Onsager's bound for 34 ions in a round harmonic trap

34 classical point ions move in three dimensions: 30 of kind A (charge q = 1, stiffness s = 1), 2 of kind B (charge q = 1, stiffness s = 2) and 2 of kind C (charge q = 1, stiffness s = 8). A pair at distance r has the energy qq′/r, and the trap gives each particle qsρ²/2, where ρ is its distance from the centre. A charge 10 of the same sign is fixed at the centre. Enclose the lowest energy E₀.

Bounds are rounded outwards (lower ones down, upper ones up). Percentage gaps come from the printed bounds.

Onsager's idea is to smear each charge over a ball of radius a. By Newton's theorem that can only lower the repulsions, and it adds the self-energy 3q²/(5a). The result is a charged fluid, whose energy is convex in its density, so it can't lie below the fluid's equilibrium.

The fluid. A layer that encloses the charge y balances at ρ³ = y/s, and adds (3/2)(sy²)^(1/3) per unit charge, whose integral is 0.9(sy⁵)^(1/3). Stiffer kinds lie inside, with empty gaps between them.
kind | y | ρ | energy
C | 10 to 12 | 1.077 to 1.145 | 29.67
B | 12 to 14 | 1.817 to 1.913 | 20.89
A | 14 to 44 | 2.41 to 3.53 | 420.36
The total is 470.92.

Smearing also raises a particle's trap energy by (3/10)qsa². The two costs are least at a³ = q/s, when the ball has the fluid's density, and then total 0.9q²/a. The table uses the unrounded a.
kind | a | cost each | cost in all
A | 1 | 0.9 | 27.00
B | 0.7937 | 1.13393 | 2.27
C | 0.5 | 1.8 | 3.60
Subtracting 32.87 gives E₀ ≥ 438.05.

The best of 300 numerical descents gives 438.05 ≤ E₀ ≤ 442.55. Its particles lie at these ρ:
kind | fluid | crystal | 2a | median distance to the nearest particle of any kind
A | 2.41–3.53 | 30 at 2.92–3.01 | 2.00 | 1.88
B | 1.82–1.91 | 2 at 1.87 | 1.59 | 1.70
C | 1.08–1.14 | 2 at 1.10 | 1.00 | 1.91

Overlapping balls account for under 0.1% of the gap (uncertified, from unrounded values): 52 AA pairs within 2.00, the closest at 1.86 (under 0.1%) and 6 AB pairs within 1.79, the closest at 1.69 (under 0.1%). The rest is the smeared crystal's energy above the fluid's. Relative to the correlation energy, 28.37, by which the crystal undercuts the 470.92 of the fluid, the gap is 16%. Other shapes, each at its best size, do no better:
smearing | lower bound | gap
hollow spheres | 436.40 | 22%
Gaussian clouds | 436.93 | 20%
balls of one radius, 0.879 | 436.12 | 23%

By the virial theorem the trap holds a third of E₀, so in any ground state its energy is between 146.01 and 147.52.